Power iteration with two-sided bounds for hard-core bosons on a graph of eight sites and twelve bonds

The bonds ⟨ij⟩ are 1–2, 1–3, 2–4, 2–5, 2–6, 3–4, 3–5, 3–6, 5–7, 5–8, 6–7, 6–8. N bosons, at most one to a site, have H = Σ [V nᵢnⱼ − t(bᵢ†bⱼ + bⱼ†bᵢ)]. Enclose the lowest eigenvalue E₀ for
  (a) N = 3; t = 1; V = 2
  (b) N = 3; t = 3; V = −2
  (c) N = 3; t = 1; V = 1

Bounds are rounded outwards (lower ones down, upper ones up). Percentages come from the rounded numbers as printed.

(a) No off-diagonal element is positive, so by Perron–Frobenius some ground state is nonnegative and has every symmetry. Up to the site permutations (1 7 4 8)(2 5 3 6), (1 4) and (2 3), the amplitudes (with their weights) are ψ₁ on 11100000 (4), ψ₂ on 11010000 (4), ψ₃ on 11001000 (16), ψ₄ on 11000010 (16), ψ₅ on 10011000 (4), ψ₆ on 10010010 (4), ψ₇ on 10001100 (4), ψ₈ on 01101000 (4). The weight w counts the configurations that share an amplitude. H is symmetric for the squared norm Σ wψ², and ⟨H⟩ = Σ wψ(Hψ)/Σ wψ². On the amplitudes, H acts as
  (Hψ)₁ = 4ψ₁ − 2ψ₂ − 4ψ₃
  (Hψ)₂ = −2ψ₁ + 4ψ₂ − 2ψ₅
  (Hψ)₃ = −ψ₁ + 4ψ₃ − 2ψ₄ − ψ₅ − ψ₇ − ψ₈
  (Hψ)₄ = −2ψ₃ − ψ₆ − ψ₇
  (Hψ)₅ = −2ψ₂ − 4ψ₃ − 2ψ₆
  (Hψ)₆ = −4ψ₄ − 2ψ₅
  (Hψ)₇ = −4ψ₃ − 4ψ₄ − 2ψ₈
  (Hψ)₈ = −4ψ₃ − 2ψ₇ + 2ψ₈

For any positive ψ, E₀ lies between the least and the greatest ratio Hψ/ψ (Collatz–Wielandt), taken entry by entry. A well-chosen constant minus H amplifies the ground state. Apply 5 − H repeatedly, removing common factors. Each row gives valid bounds, rounded outwards, with the first entry that sets each, and the best are kept:
ψ | Hψ | least ratio | greatest ratio
(1, 1, 1, 1, 1, 1, 1, 1) | (−2, 0, −2, −4, −8, −6, −10, −4) | −10.0000 (ψ₇) | 0.0000 (ψ₂)
(7, 5, 7, 9, 13, 11, 15, 9) | (−10, −20, −34, −40, −60, −62, −82, −40) | −5.6364 (ψ₆) | −1.4285 (ψ₁)
(45, 45, 69, 85, 125, 117, 157, 85) | (−186, −160, −306, −412, −600, −590, −786, −420) | −5.0428 (ψ₆) | −3.5555 (ψ₂)
The last ψ has ⟨H⟩ = (−33480 − 28800 − 337824 − 560320 − 300000 − 276120 − 493608 − 142800)/(8100 + 8100 + 76176 + 115600 + 62500 + 54756 + 98596 + 28900) ≤ −4.7996.

Hence −5.0428 ≤ E₀ ≤ −4.7996, a gap of 5.1% of the trial energy's depth below the best unsymmetrized configuration (at 0). Numerically (uncertified) E₀ ≈ −4.8120, so the lower bound has 95% of the slack.

(b) Now
  (Hψ)₁ = −4ψ₁ − 6ψ₂ − 12ψ₃
  (Hψ)₂ = −6ψ₁ − 4ψ₂ − 6ψ₅
  (Hψ)₃ = −3ψ₁ − 4ψ₃ − 6ψ₄ − 3ψ₅ − 3ψ₇ − 3ψ₈
  (Hψ)₄ = −6ψ₃ − 8ψ₄ − 3ψ₆ − 3ψ₇
  (Hψ)₅ = −6ψ₂ − 12ψ₃ − 6ψ₆
  (Hψ)₆ = −12ψ₄ − 6ψ₅
  (Hψ)₇ = −12ψ₃ − 12ψ₄ − 6ψ₈
  (Hψ)₈ = −12ψ₃ − 6ψ₇ − 10ψ₈

Apply −2 − H repeatedly:
ψ | Hψ | least ratio | greatest ratio
(1, 1, 1, 1, 1, 1, 1, 1) | (−22, −16, −22, −20, −24, −18, −30, −28) | −30.0000 (ψ₇) | −16.0000 (ψ₂)
(10, 7, 10, 9, 11, 8, 14, 13) | (−202, −154, −238, −198, −210, −174, −306, −334) | −25.6924 (ψ₈) | −19.0909 (ψ₅)
(91, 70, 109, 90, 94, 79, 139, 154) | (−2092, −1390, −2410, −2028, −2202, −1644, −3312, −3682) | −23.9091 (ψ₈) | −19.8571 (ψ₂)
The last ψ has ⟨H⟩ = (−761488 − 389200 − 4203040 − 2920320 − 827952 − 519504 − 1841472 − 2268112)/(33124 + 19600 + 190096 + 129600 + 35344 + 24964 + 77284 + 94864) ≤ −22.7006.

Hence −23.9091 ≤ E₀ ≤ −22.7006, a gap of 6.5% of the trial energy's depth below the best unsymmetrized configuration (at −4). Numerically E₀ ≈ −22.7579, so the lower bound has 95% of the slack.

(c) Now
  (Hψ)₁ = 2ψ₁ − 2ψ₂ − 4ψ₃
  (Hψ)₂ = −2ψ₁ + 2ψ₂ − 2ψ₅
  (Hψ)₃ = −ψ₁ + 2ψ₃ − 2ψ₄ − ψ₅ − ψ₇ − ψ₈
  (Hψ)₄ = −2ψ₃ − ψ₄ − ψ₆ − ψ₇
  (Hψ)₅ = −2ψ₂ − 4ψ₃ − 2ψ₆
  (Hψ)₆ = −4ψ₄ − 2ψ₅
  (Hψ)₇ = −4ψ₃ − 4ψ₄ − 2ψ₈
  (Hψ)₈ = −4ψ₃ − 2ψ₇

Apply 3 − H repeatedly:
ψ | Hψ | least ratio | greatest ratio
(1, 1, 1, 1, 1, 1, 1, 1) | (−4, −2, −4, −5, −8, −6, −10, −6) | −10.0000 (ψ₇) | −2.0000 (ψ₂)
(7, 5, 7, 8, 11, 9, 13, 9) | (−24, −26, −42, −44, −56, −54, −78, −54) | −6.0000 (ψ₃) | −3.4285 (ψ₁)
(45, 41, 63, 68, 89, 81, 117, 81) | (−244, −186, −342, −392, −496, −450, −686, −486) | −6.0000 (ψ₈) | −4.5365 (ψ₂)
The last ψ has ⟨H⟩ = (−43920 − 30504 − 344736 − 426496 − 176576 − 145800 − 321048 − 157464)/(8100 + 6724 + 63504 + 73984 + 31684 + 26244 + 54756 + 26244) ≤ −5.6535.

Hence −6 ≤ E₀ ≤ −5.6535, a gap of 6.1% of the trial energy's depth below the best unsymmetrized configuration (at 0). Numerically E₀ ≈ −5.6670, so the lower bound has 96% of the slack.